Using the spin of an open shell in a 2-RDM bound: 7 electrons in 5 orbitals of CO⁻ at 1.14 Å

CO⁻, with its nuclei 1.14 Å apart along z. We keep 7 electrons in 5 atom-centred combinations of ROHF/cc-pVTZ orbitals of the doublet, and freeze the other 8. They are 1 = sp(C), 2 = px(C), 3 = px(O), 4 = py(C), 5 = py(O).

H = Σ h_pq E_pq + ½ Σ (pq|rs)(E_pq E_rs − δ_qr E_ps), where E_pq = a_p†a_q + b_p†b_q, and a and b annihilate up and down electrons. Our bounds are for this finite model, defined by these rounded integrals, with h_pq = h_qp, (pq|rs) = (qp|rs) = (rs|pq) and all others zero. All energies are in millihartree.
h11 = −2619, h22 = −2387, h33 = −3108, h44 = −2644, h55 = −3140, h23 = −261, h45 = −145
(11|11) = 593, (11|22) = 489, (11|33) = 309, (11|44) = 542, (11|55) = 311, (22|22) = 491, (22|33) = 345, (22|44) = 494, (22|55) = 338, (33|33) = 772, (33|44) = 377, (33|55) = 712, (44|44) = 630, (44|55) = 391, (55|55) = 809
(12|12) = 85, (13|13) = 2, (14|14) = 89, (15|15) = 2, (23|23) = 7, (24|24) = 27, (25|25) = 1, (34|34) = 1, (35|35) = 39, (45|45) = 8
(11|23) = 4, (11|45) = −16, (22|23) = 14, (22|45) = −5, (33|23) = 19, (33|45) = −12, (44|23) = 19, (44|45) = −6, (55|23) = 18, (55|45) = −14
(12|13) = −7, (14|15) = −10, (23|45) = 3, (24|34) = 2, (24|35) = 5, (25|34) = 1, (25|35) = 1

How cheaply can we narrow the window on the energy E of the lowest doublet, and how much comes from its spin alone? The variational 2-RDM (two-electron reduced density matrix) lower bound, or bootstrap, is a semidefinite program. Its unknowns are the one- and two-body moments (expectation values), and it minimizes ⟨H⟩ under conditions that the true state meets. The moments that it finds, the minimizer, need not be those of any state. They can be taken real, and averaged over spin rotations and the changes of orbitals' signs that leave H unchanged. For an open shell, averaging over rotations makes the program smaller but the bound weaker. We start with the sum rules ⟨N⟩ = 7, ⟨E_pq N⟩ = 7⟨E_pq⟩ and ⟨S²⟩ = ¾, and with ⟨O†O⟩ ≥ 0 for every O that removes two electrons (the P condition), adds two (Q) or moves one (G). Our plan from the start is to take the state with Sz = S in place of the average over rotations. In the first step we compare that with some cheap conditions, and then we set a target for the gap. At each later step we try further conditions, going on to larger ones, up to a limit, if none gains much. We shortlist them by their results, and from that list keep the cheapest that meets the target, or else the cheapest that gains at least half as much as the best.

For orbital 1, say, α1 = a1†a1, β1 = b1†b1, α1′ = 1 − α1, n1 = E11, m1 = 2 − n1, q1 = n1 − 1, S1 is its spin, and z1 and s1 project on zero and single occupation. A configuration lists the number of electrons in each orbital. The upper bound comes from a trial state, here the lowest doublet eigenvector, at −10908.705. Its main configurations, with their weights rounded down, are 21211 40.1%, 21202 33.0%, 22102 15.6%, 22111 7.1%, 21220 3.1%, 01222 0.38%. Numbers are computed in floating point unless they are called proved. Proved bounds are rounded outwards. Unproved energies and gains can be off by 1 in their last digit, as we round them so that they add up. Working uses the printed numbers, an expectation value given without working uses the unrounded moments, and a 0 may be a small number rounded.

Step 1. P, Q and G give −10910.063, which leaves a gap of 1.358. We show a few of the moments, rounded, in units of 10⁻⁴. We mostly pick ones that differ a lot from the trial state's, or that a test below depends on.
moment | meaning | trial state | minimizer
z1 | sp(C) empty | 60 | 68
S1·S2 | spin correlation of sp(C) and px(C) | 0 | 14
S1·S3 | spin correlation of sp(C) and px(O) | 0 | 7
S2·S4 | spin correlation of px(C) and py(C) | 132 | 375
S2·S5 | spin correlation of px(C) and py(O) | −138 | −399
E41² | a pair from sp(C) to py(C) | −1084 | −1148
E42² | a pair from px(C) to py(C) | −70 | −204
Against the trial state, the minimizer changes the terms of H that move no electrons by −1.80. Among the others, it saves most on moving a pair from sp(C) to py(C) (−0.56), then a pair from px(C) to py(C) (−0.36).

In this step we search separately for inequalities that involve the total spin, and reserve up to two numbered tests for them, even if other kinds of test promise more. To find the other numbered tests, we scan thousands of simple inequalities and equations at the minimizer, and pick a few that it breaks, favouring short ones with a large estimated gain.

(1) While sp(C) holds one electron, the other orbitals have spin 0 or 1, to make ½ in all. Then S1·S = ½(S² + S1² − (S − S1)²) is ¾ or −¼. So S1·S ≤ ¾ s1.
⟨S1·S⟩ = ⟨¾ s1 + S1·S2 + S1·S3 + S1·S4 + S1·S5⟩ = ¾(0) + 14 + 7 + 1 + (−1) = 21
⟨¾ s1 − S1·S⟩ = ¾(0) − 21 = −21, which is impossible. The trial state gives 0.

(2) W = S1·S4 − 3 S1·S2 vanishes unless sp(C) has an unpaired electron. If only orbital 4 has one too, W ≥ −¾, and if only 2 has, W ≥ −¾. If both have, W is −½ in the quartet and ½ ± ½√13 in the doublets. So, rounding down, W ≥ −(11/8) s1.
⟨(11/8) s1 + S1·S4 − 3 S1·S2⟩ = (11/8)(0) + 1 − 3(14) = −41, which is impossible. The trial state gives 0.

Erdahl's T1 condition is ⟨O†O + OO†⟩ ≥ 0 for any sum O of products of three annihilators. The three-body terms cancel. T2 is like T1, but for products of a creator followed by two annihilators. Braces limit O to some orbitals. Three sets in braces give the orbitals for each of O's three factors. We can ask that a few orbitals have a positive reduced density matrix, with only the electron numbers and spins that the other orbitals can complete. Its higher moments are new unknowns, shared with any other condition on those orbitals.
A condition's cost is its number of Lagrange multipliers: one for an equation or inequality, and r(r + 1)/2 for each spin block with r rows, which makes 1000 for P, Q and G. Its least eigenvalue is that of its matrix at the current minimizer, in the moments' units, with a row for each distinct product of operators. Its gain is the rise in the bound when we add it and solve again. A density matrix has a row for each allowed state. Higher moments are chosen to make the least eigenvalue as large as possible, even where kept conditions share them.
Instead of averaging over rotations, we can take the member |ψ⟩ of the multiplet with Sz = S. Its up and down moments are then separate unknowns, the sum rules say that N↑ − 4, N↓ − 3 and S₊ = Σ a_p†b_p annihilate it, and each block has one change in Sz instead of one spin.
To search for good orbitals for a type of condition, we estimate the gains of many choices, solve with up to three of the most promising, and list the best. Other candidates may just take the orbitals of a numbered test. In all we solve with 15 conditions, and list 9.
condition | cost | least eigenvalue | gain
(1) alone | 1 | – | 0.069
(2) alone | 1 | – | 0.170
(1) for every choice of orbitals | 5 | – | 0.069
T1 on {1,4,5} | 37 | −1.9 | 0.000
(2) for every choice of orbitals | 60 | – | 0.171
T2 on {1,4}†{1,4}{2,5} | 172 | −19 | 0.227
density matrix of {1,2,3,4} | 296 | −4.0 | 0.761
T1 on {4,5}{1,2,3,4}{1,2,3,5} | 573 | −43 | 0.127
P, Q and G for Sz = S | 2795 | – | 1.008
Taking Sz = S gains most in this table, but we put a low cap on the others' cost. Adding all of T1 instead would gain 0.127 at a cost of 875. As planned, we take Sz = S from now on, and the gap falls to 0.350. We set a target of 0.05.

Step 2. The unit is now 10⁻⁵.
moment | meaning | trial state | minimizer
m1q2 | holes in sp(C) times excess electrons in px(C) | 436 | 784
α2 − β2 | spin density of px(C) | 76682 | 76542
α5 − β5 | spin density of py(O) | −1607 | −1499
S4·S5 | spin correlation of py(C) and py(O) | −35380 | −35437
E41² | a pair from sp(C) to py(C) | −10843 | −11153

The negative eigenvalues of the whole T1 matrix, over spin orbitals, add up to −307 in those units, with most weight on products of the orbitals 355 (24%), 344 (20%), 445 (13%) and 345 (12%). Those of T2 add up to −4549, led by 5†12 (8%), 4†12 (7%), 1†35 (7%) and 1†34 (5%).

(3) X = β4 + β5 − α1′ takes integer values, so X(X − 1) ≥ 0.
⟨½X(X − 1)⟩ = ⟨α1′ − α1′β4 − α1′β5 + β4β5⟩ = 642 − 634 − 614 + 596 = −10, which is impossible. The trial state gives 11.

(4) In a doublet, the spins of py(C) and py(O) are correlated equally along every axis, since 3 S4z S5z − S4·S5 has spin 2, which can't couple ½ to ½.
⟨3 S4z S5z − S4·S5⟩ = ⟨½ α4α5 − ½ β4α5 − ½ α4β5 + a4†b5†b4a5 + ½ β4β5⟩ = ½(708) − ½(23513) − ½(25064) + 23619 + ½(596) = −17.5, which is impossible.

Spin-resolved P, Q and G count only the part of O|ψ⟩ whose spin equals its Sz = M ≥ 0. With O′ = [S₊, O] and O″ = [S₊, O′], its squared norm is ⟨O†O⟩ − ⟨O′†O′⟩/(2M + 2) + ⟨O″†O″⟩/(2(2M + 2)(2M + 3)). The quadrupole sum rules say that all two-body operators of spin 2 have zero expectation in a doublet. The Brillouin conditions are ⟨[H, E_pq]⟩ = 0, which holds in any eigenstate.
We solve with 11 conditions, and list 9.
condition | cost | least eigenvalue | gain
Brillouin conditions | 10 | – | 0.000
(3) for every choice of orbitals | 30 | – | 0.009
T2 on {4,5}†{2}{3} | 48 | −29 | 0.019
quadrupole sum rules | 55 | – | 0.051
T1 on {1,4,5} | 92 | −40 | 0.022
density matrix of {1,4,5} | 100 | – | 0.065
spin-resolved P | 380 | 57 | 0.000
spin-resolved Q | 380 | 0 | 0.000
spin-resolved G | 1600 | −17 | 0.019
Nothing comes from the Brillouin conditions, since P, Q and G are the same in any orbitals, so that no rotation of the minimizer can lower its energy. We keep the quadrupole sum rules, and the gap falls to 0.299.

Step 3. The unit is now 10⁻⁴.
moment | meaning | trial state | minimizer
m1q2 | holes in sp(C) times excess electrons in px(C) | 44 | 70
α2 − β2 | spin density of px(C) | 7668 | 7657
α3 − β3 | spin density of px(O) | 2323 | 2333
E41² | a pair from sp(C) to py(C) | −1084 | −1113
E54n5 | an electron from py(C) to py(O), times electrons in py(O) | 6640 | 6645

The negative eigenvalues of T1 add up to −18, led by 344 (31%), 355 (31%), 345 (14%) and 112 (10%). Those of T2 add up to −270, led by 5†12 (9%), 1†35 (8%), 4†12 (7%) and 1†34 (7%).

(5) This tests the amplitude for moving an electron from py(C) to py(O) with the T2 operators u = a4†b3b5, v = a5†b3b5, w = a5†b3b4 and x = a4†b2b4, writing (u,v) for ⟨u†v + vu†⟩.
(u,u) = ⟨β3α4′β5 + β3′α4β5′⟩ = ⟨β5 + β3′α4 − β3′β5 − α4β5⟩ = 3323
(v,v) = ⟨β3α5′β5 + β3′α5β5′⟩ = ⟨β5 + β3′α5 − β3′β5 − α5β5⟩ = 2463
(w,w) = ⟨β3β4α5′ + β3′β4′α5⟩ = ⟨β4 − β3′β4 + β3′α5 − β4α5⟩ = 1878
(x,x) = ⟨β2α4′β4 + β2′α4β4′⟩ = ⟨α4 − β2α4 + β2β4 − α4β4⟩ = 2463
(u,v) = ⟨a5†a4β3′ − a5†a4β5⟩ = −2540
(u,w) = ⟨−a5†b5†b4a4⟩ = −1218
(u,x) = ⟨b2†b4†b5b3⟩ = 1320
(v,w) = ⟨b5†b4 − b5†b4β3′ − b5†b4α5⟩ = 62
(v,x) = 0
(w,x) = ⟨−a5†b2†b3a4⟩ = −2150
For O = 8u + 8v + 6w + x, (O,O) = 64(3323) + 64(2463) + 36(1878) + 2463 + 128(−2540) + 96(−1218) + 16(1320) + 96(62) + 16(0) + 12(−2150) = −401, which is impossible. The trial state gives 42.

We solve with 11 conditions, and list 10.
condition | cost | least eigenvalue | gain
(5) alone | 1 | – | 0.061
(5) with any coefficients | 10 | −2.9 | 0.078
T1 on {1,2,3} | 92 | 1.4 | 0.000
density matrix of {1,4,5} | 100 | – | 0.016
T1 on {4,5}{4,5}{2,3,5} | 162 | −2.9 | 0.028
T2 on {4,5}†{3}{4,5} | 176 | −3.7 | 0.112
density matrices of {1,2,3}, {2,4,5} and {3,4,5} | 300 | – | 0.182
spin-resolved Q | 380 | 0 | 0.000
spin-resolved P | 380 | 4.4 | 0.000
spin-resolved G | 1600 | −0.03 | 0.001
The last addition has cut the gain of spin-resolved G from 0.019 to 0.001. We keep T2 on {4,5}†{3}{4,5}, and the gap falls to 0.187.

Step 4. The unit is now 10⁻⁵.
moment | meaning | trial state | minimizer
m1m3 | holes in sp(C) times holes in px(O) | 436 | 735
m1q2 | holes in sp(C) times excess electrons in px(C) | 436 | 749
α2 − β2 | spin density of px(C) | 76682 | 76561
α3 − β3 | spin density of px(O) | 23234 | 23305
E41² | a pair from sp(C) to py(C) | −10843 | −11088
Against the trial state, the minimizer changes the terms of H that move no electrons by −0.058. Among the others, it saves most on moving a pair from sp(C) to py(C) (−0.218).

The negative eigenvalues of T1 add up to −210, led by 344 (33%), 355 (28%), 345 (15%) and 112 (9%). Those of T2 add up to −2885, led by 5†12 (11%), 1†35 (10%), 4†12 (8%) and 1†34 (8%).

We solve with 8 conditions, and list 7.
condition | cost | least eigenvalue | gain
T1 on {1,2,3} | 92 | 12 | 0.000
T1 on {4,5}{4,5}{2,3,5} | 162 | −9.5 | 0.001
density matrices of {1,2,3}, {2,4,5} and {3,4,5} | 300 | – | 0.070
spin-resolved P | 380 | 49 | 0.000
spin-resolved Q | 380 | 0 | 0.000
T2 on {1,3}†{1,2}{1,3} | 462 | −0.24 | 0.000
spin-resolved G | 1600 | −0.30 | 0.001
We keep the density matrices of {1,2,3}, {2,4,5} and {3,4,5}, and the gap falls to 0.117.

Step 5.
moment | meaning | trial state | minimizer
m1q2 | holes in sp(C) times excess electrons in px(C) | 436 | 728
q2q4 | excess electrons in px(C) times excess electrons in py(C) | −15147 | −14964
α2 − β2 | spin density of px(C) | 76682 | 76614
α3 − β3 | spin density of px(O) | 23234 | 23292
E41² | a pair from sp(C) to py(C) | −10843 | −11098

The negative eigenvalues of T1 add up to −199, led by 344 (34%), 355 (27%), 345 (13%) and 112 (10%).

(6) This tests the amplitude for moving an electron from px(O) to px(C) with the T2 operators u = a4†b2b5, v = a4†b3b5, w = a4†b2b4 and x = a1†b1b2.
(u,u) = ⟨β2α4′β5 + β2′α4β5′⟩ = ⟨α4 − β2α4 + β2β5 − α4β5⟩ = 18765
(v,v) = ⟨β3α4′β5 + β3′α4β5′⟩ = ⟨β5 + β3′α4 − β3′β5 − α4β5⟩ = 33341
(w,w) = ⟨β2α4′β4 + β2′α4β4′⟩ = ⟨α4 − β2α4 + β2β4 − α4β4⟩ = 24572
(x,x) = ⟨α1′β1β2 + α1β1′β2′⟩ = ⟨β1′ − α1′β1′ + α1′β2 − β1′β2⟩ = 0
(u,v) = ⟨−b2†b3α4 + b2†b3β5⟩ = 21828
(u,w) = ⟨b5†b4β2 − b5†b4α4⟩ = −662
(u,x) = ⟨a1†b5†b1a4⟩ = 0
(v,w) = ⟨b2†b4†b5b3⟩ = 13252
(v,x) = 0
(w,x) = ⟨a1†b4†b1a4⟩ = 0
For O = 19u − 16v + 9w − 2x, (O,O) = 361(18765) + 256(33341) + 81(24572) + 4(0) − 608(21828) + 342(−662) − 76(0) − 288(13252) + 64(0) − 36(0) = −14611, which is impossible. The trial state gives 741.

We solve with 8 conditions, and list 7.
condition | cost | least eigenvalue | gain
(6) with any coefficients | 10 | −22 | 0.035
T1 on {1,2,3} | 92 | 12 | 0.000
T1 on {4,5}{4,5}{2,3,5} | 162 | 7.0 | 0.000
density matrices of {1,2,4}, {1,3,4} and {1,4,5} | 300 | – | 0.087
spin-resolved P | 380 | 50 | 0.000
spin-resolved Q | 380 | 0 | 0.000
spin-resolved G | 1600 | −0.10 | 0.000
We keep the density matrices of {1,2,4}, {1,3,4} and {1,4,5}, and the gap falls to 0.030.

T2′ extends T2 by letting each of its two squares add its own single annihilators, on any of the same orbitals, to O.
That meets the target. All three spin-resolved conditions and the quadrupole sum rules, in place of our additions, would leave 0.298. Leaving out each addition in turn would lose 0.004, 0.000, 0.091 and 0.087. So T2 on {4,5}†{3}{4,5}, the costliest that the target can spare, could now be dropped, which would save 176 and leave a gap of 0.030. For comparison, P, Q and G for Sz = S would leave 0.141 with all of T1 at a cost of 2660, or 0.000 with all of T2′ at a cost of 36960.

For the conditions that we kept, the Lagrange multipliers write H as a constant plus terms with nonnegative expectation values (a sum-of-squares certificate, too long to print). Rounding them and the trial state, checking in exact arithmetic and rounding the result outwards proves −10908.735 ≤ E ≤ −10908.705.
Evaluating the certificate in the trial state shows where the remaining gap is, rounded so as to add up: 0.003 in Q, 0.024 in G, 0.001 in the density matrices of {1,2,3}, {2,4,5} and {3,4,5} and 0.002 in the density matrices of {1,2,4}, {1,3,4} and {1,4,5}. The other conditions have under 0.001 each.